Two-electron density-matrix bounds for HPAl, (7e, 7o)

The model geometry is Cs, with these bond lengths in Å: Al–P 2.18; P–H 1.46. Angle: H–P–Al 74°. H is the Coulomb Hamiltonian of 7 electrons in the 7 natural orbitals of a ²A′ CASSCF/cc-pVDZ solution, with 11 inner orbitals (9 a′, 2 a″) kept full. This finite model is defined by its integrals in double precision, and its lower bounds say nothing about the continuum.

Orbitals (Cs labels; main atomic weights):
1 (a′): σ(P–H); P 3p 47%, H 1s 42%
2 (a′): σ(Al–P); P 3p 40%, Al 3s 39%
3 (a″): π(Al–P); P 3p 73%, Al 3p 26%
4 (a′): mixed; Al 3p 42%, P 3p 30%
5 (a″): π*(Al–P); Al 3p 65%, P 3p 27%
6 (a′): σ*(Al–P, P–H); P 3p 31%, H 1s 29%, Al 3p 27%
7 (a′): σ*(Al–P, P–H); P 3p 35%, Al 3p 23%, non-valence 19%

The determinant Φ with occupations |2221000⟩ and unpaired spins up lies at −583.1779 hartree. E is H's lowest doublet eigenvalue, in millihartree (mEh) from there, and −E will be called the correlation energy. How closely does each positivity condition bound E, and what does it forbid?

Energy bounds are rounded outwards (lower ones down, upper ones up). The gaps and percentages that follow come from the printed numbers, and are rounded down where marked ≥.

⟨H⟩ is linear in the one- and two-electron density matrices (the moments), so its minimum under conditions that every state obeys is a lower bound, here certified in interval arithmetic. The minimizing moments are called the optimum. With annihilators a, occupations n = a†a and their total N, ⟨B†B⟩ ≥ 0 for any linear combination B of monomials aa (D), a†a† (Q) or a†a (G). For aaa (T1) or a†aa (T2), the three-electron terms cancel in ⟨B†B + BB†⟩ ≥ 0. With S_z = S = 1/2, the sum rules are ⟨X(N↑ − 4)⟩ = ⟨X(N↓ − 3)⟩ = ⟨XS₊⟩ = 0 for X = 1 or a†a. They fix 6 ↑↑, 12 ↑↓ and 3 ↓↓ electron pairs, and 3, 12 and 6 hole pairs. The 923 distinct moments fill blocks of these sizes.
operators | A′ | A″
D, Q, ΔS_z = 0 | 29 | 20
D, Q, ΔS_z = ±1 | 11 | 10
G, ΔS_z = 0 | 58 | 40
G, ΔS_z = ±1 | 29 | 20
T1, ΔS_z = ±1/2 | 75 | 72
T1, ΔS_z = ±3/2 | 15 | 20
T2, ΔS_z = ±1/2 | 260 | 230
T2, ΔS_z = ±3/2 | 75 | 72

H couples Φ by V = 74 mEh to a function with occupations |2201200⟩ that lies Δ = 456 above it, so those two alone reach about Δ/2 − √(V² + Δ²/4) = −12. Full CI (404 ²A′ functions) gives a state Ψ with the leading weights |2221000⟩ 0.925, |2201200⟩ 0.015, |2112100⟩ 0.013, |2121010⟩ 0.0062, |0221020⟩ 0.0042, |2021200⟩ 0.0040 and occupations 1.971, 1.946, 1.942, 1.013, 0.066, 0.035, 0.027. Ψ proves E ≤ −62.661 and is numerically exact, so a lower bound's gap to that is its own slack. Among cheaper upper bounds, CISD (89 functions) gives −58.9, CISDT (239 functions) gives −60.5 and CISDTQ (361 functions) gives −62.597, with excitations counted by orbital occupations.

In the ladder, Pauli caps each spin orbital at one electron. An eigenvalue is the least value of a condition's mean square over B with coefficients of norm 1, and the last column has those below −10⁻⁵ of the next two conditions, at each optimum.
conditions | E ≥ | gap | gap over −E | seconds | eigenvalues
D | −1440 | 1377.339 | 2198% | 0.5 | Q −2.4, G −8.7
D+Pauli | −974 | 911.339 | 1454% | 0.3 | Q −0.99, G −3.2
DQ | −303 | 240.339 | 384% | 0.4 | G −1.0, T1 −0.28
DG | −76.54 | 13.879 | 22% | 0.6 | Q −0.037, T1 −0.035
DQG | −72.76 | 10.099 | 16% | 0.8 | T1 −0.011, T2 −0.015
DQG+T1 | −65.38 | 2.719 | 4.3% | 1.2 | T2 −0.0030
DQG+T2 | −62.938 | 0.277 | 0.44% | 8.3 | T1 −0.00004
DQG+T1+T2 | −62.938 | 0.277 | 0.44% | 8.7 | –

D alone lets orbital 1 [σ(P–H)] hold 3.25 electrons, and Pauli closes 34% of the D gap.

The D+Pauli optimum violates Q, for example on orbital 1 [σ(P–H)]. For B = a†₁↑a†₁↓, B†B = (1−n₁↑)(1−n₁↓) = 1 − n₁↑ − n₁↓ + n₁↑n₁↓ has the mean 0.010 in Ψ, but −0.926 in that optimum. In all, Q closes 74% of the D+Pauli gap. Imposing this inequality alone gives E ≥ −921, or 7.9% of the gain from Q.

The DQ optimum violates G, for example on orbital 5 [π*(Al–P)]. For B = a†₅↑a₅↓, B†B = (1−n₅↑)n₅↓ = n₅↓ − n₅↑n₅↓ has the mean 0.009 in Ψ, but −0.050 in that optimum. In all, G closes 96% of the DQ gap. Imposing this inequality alone gains next to nothing.

The DG optimum violates Q, for example on orbitals 3 [π(Al–P)] and 5 [π*(Al–P)]. Take B₁ = a†₅↑a†₅↓ and B₂ = a†₃↑a†₃↓.
rounded mean of | Ψ | DG
B₁†B₁ = (1−n₅↑)(1−n₅↓) = 1 − n₅↑ − n₅↓ + n₅↑n₅↓ | 0.955 | 0.953
B₂†B₂ = (1−n₃↑)(1−n₃↓) = 1 − n₃↑ − n₃↓ + n₃↑n₃↓ | 0.017 | 0.016
B₁†B₂ = a₅↓a₅↑a†₃↑a†₃↓ = a†₃↑a†₃↓a₅↓a₅↑ | −0.122 | −0.140
In the last column the cross term's size exceeds the Cauchy–Schwarz limit √(0.953×0.016) = 0.123. For B = B₁ + 6B₂, ⟨B†B⟩ = 0.953 + 36×0.016 − 12×0.140 = −0.151, against 0.103 in Ψ. In all, Q closes 27% of the DG gap. Imposing this 2×2 block alone gives E ≥ −76.50, or 1.1% of the gain from Q. All of Q on these 2 orbitals gives E ≥ −76.47, or 1.9% of that gain.

The DQG optimum violates T1, for example on orbitals 1 [σ(P–H)], 3 [π(Al–P)] and 6, 7 [σ*(Al–P, P–H)]. Take B₁ = a₇↓a₃↓a₁↓ and B₂ = a₆↓a₃↓a₁↓ (braces are anticommutators).
rounded mean of | Ψ | DQG
{B₁†, B₁} = n₁↓n₃↓n₇↓ + (1−n₁↓)(1−n₃↓)(1−n₇↓) = 1 − n₁↓ − n₃↓ − n₇↓ + n₁↓n₃↓ + n₁↓n₇↓ + n₃↓n₇↓ | 0.005 | 0.002
{B₂†, B₂} = n₁↓n₃↓n₆↓ + (1−n₁↓)(1−n₃↓)(1−n₆↓) | 0.006 | 0.000
{B₁†, B₂} = [n₁↓n₃↓ − (1−n₁↓)(1−n₃↓)]a†₇↓a₆↓ = −(1 − n₁↓ − n₃↓)a†₇↓a₆↓ | −0.003 | −0.007
In the last column B₂ has a mean square of about zero, which by Cauchy–Schwarz leaves no room for such a cross term. For B = B₁ + B₂, ⟨B†B + BB†⟩ = 0.002 + 0.000 − 2×0.007 = −0.012, against 0.005 in Ψ. In all, T1 closes 73% of the DQG gap. Imposing this 2×2 block alone gives E ≥ −72.62, or 1.9% of the gain from T1. All of T1 on these 4 orbitals gives E ≥ −72.44, or 4.3% of that gain.

The DQG optimum violates T2, for example on orbitals 1 [σ(P–H)], 5 [π*(Al–P)] and 6, 7 [σ*(Al–P, P–H)]. Take B₁ = a†₅↑a₇↓a₁↑ and B₂ = a†₅↑a₆↓a₁↑.
rounded mean of | Ψ | DQG
{B₁†, B₁} = n₁↑(1−n₅↑)n₇↓ + (1−n₁↑)n₅↑(1−n₇↓) = n₅↑ − n₁↑n₅↑ + n₁↑n₇↓ − n₅↑n₇↓ | 0.0062 | 0.0046
{B₂†, B₂} = n₁↑(1−n₅↑)n₆↓ + (1−n₁↑)n₅↑(1−n₆↓) | 0.0061 | 0.0027
{B₁†, B₂} = [n₁↑(1−n₅↑) − (1−n₁↑)n₅↑]a†₇↓a₆↓ = (n₁↑ − n₅↑)a†₇↓a₆↓ | −0.0022 | −0.0071
In the last column the cross term's size exceeds the Cauchy–Schwarz limit √(0.0046×0.0027) = 0.0035. For B = B₁ + B₂, ⟨B†B + BB†⟩ = 0.0046 + 0.0027 − 2×0.0071 = −0.0069, against 0.0079 in Ψ. In all, T2 closes 97% of the DQG gap. Imposing this 2×2 block alone gives E ≥ −72.73, or 0.3% of the gain from T2. All of T2 on these 4 orbitals gives E ≥ −72.38, or 3.9% of that gain.

T2 closes 90% of the DQG+T1 gap. Its eigenvalue −0.0030 at that optimum belongs to B = 0.39 n₂↓a₄↓ − 0.23 a†₃↓a₅↓a₂↓ − 0.21 n₂↑a₄↓ − 0.20 n₅↓a₄↓ − 0.19 n₁↓a₄↓ + …

The optima's moments, here and above, are uncertified. In this selection, n with no arrow counts both spins, and S is an orbital's spin.
rounded mean of | Ψ | DQG+T1+T2 | DQG+T1 | DQG | DQ
n₁ | 1.971 | 1.970 | 1.968 | 1.961 | 1.750
n₂ | 1.946 | 1.946 | 1.943 | 1.943 | 1.717
n₃ | 1.942 | 1.941 | 1.930 | 1.904 | 1.657
n₄ | 1.013 | 1.014 | 1.020 | 1.031 | 1.059
n₅ | 0.066 | 0.067 | 0.071 | 0.080 | 0.322
n₆ | 0.035 | 0.036 | 0.038 | 0.043 | 0.241
n₇ | 0.027 | 0.027 | 0.030 | 0.038 | 0.254
a†₅↑a†₅↓a₃↓a₃↑ | −0.122 | −0.122 | −0.125 | −0.132 | −0.331
a†₆↑a†₆↓a₁↓a₁↑ | −0.066 | −0.066 | −0.069 | −0.083 | −0.180
a†₅↑a†₅↓a₂↓a₂↑ | −0.062 | −0.062 | −0.066 | −0.082 | −0.164
S₃·S₅ | −0.014 | −0.014 | −0.014 | −0.012 | 0.019
S₂·S₃ | −0.007 | −0.008 | −0.008 | −0.007 | 0.003

So −62.938 ≤ E ≤ −62.661. CISD provably holds at least 58.9/72.76 ≥ 80.9% of the correlation energy by DQG, and 58.9/62.938 ≥ 93.5% by DQG+T1+T2.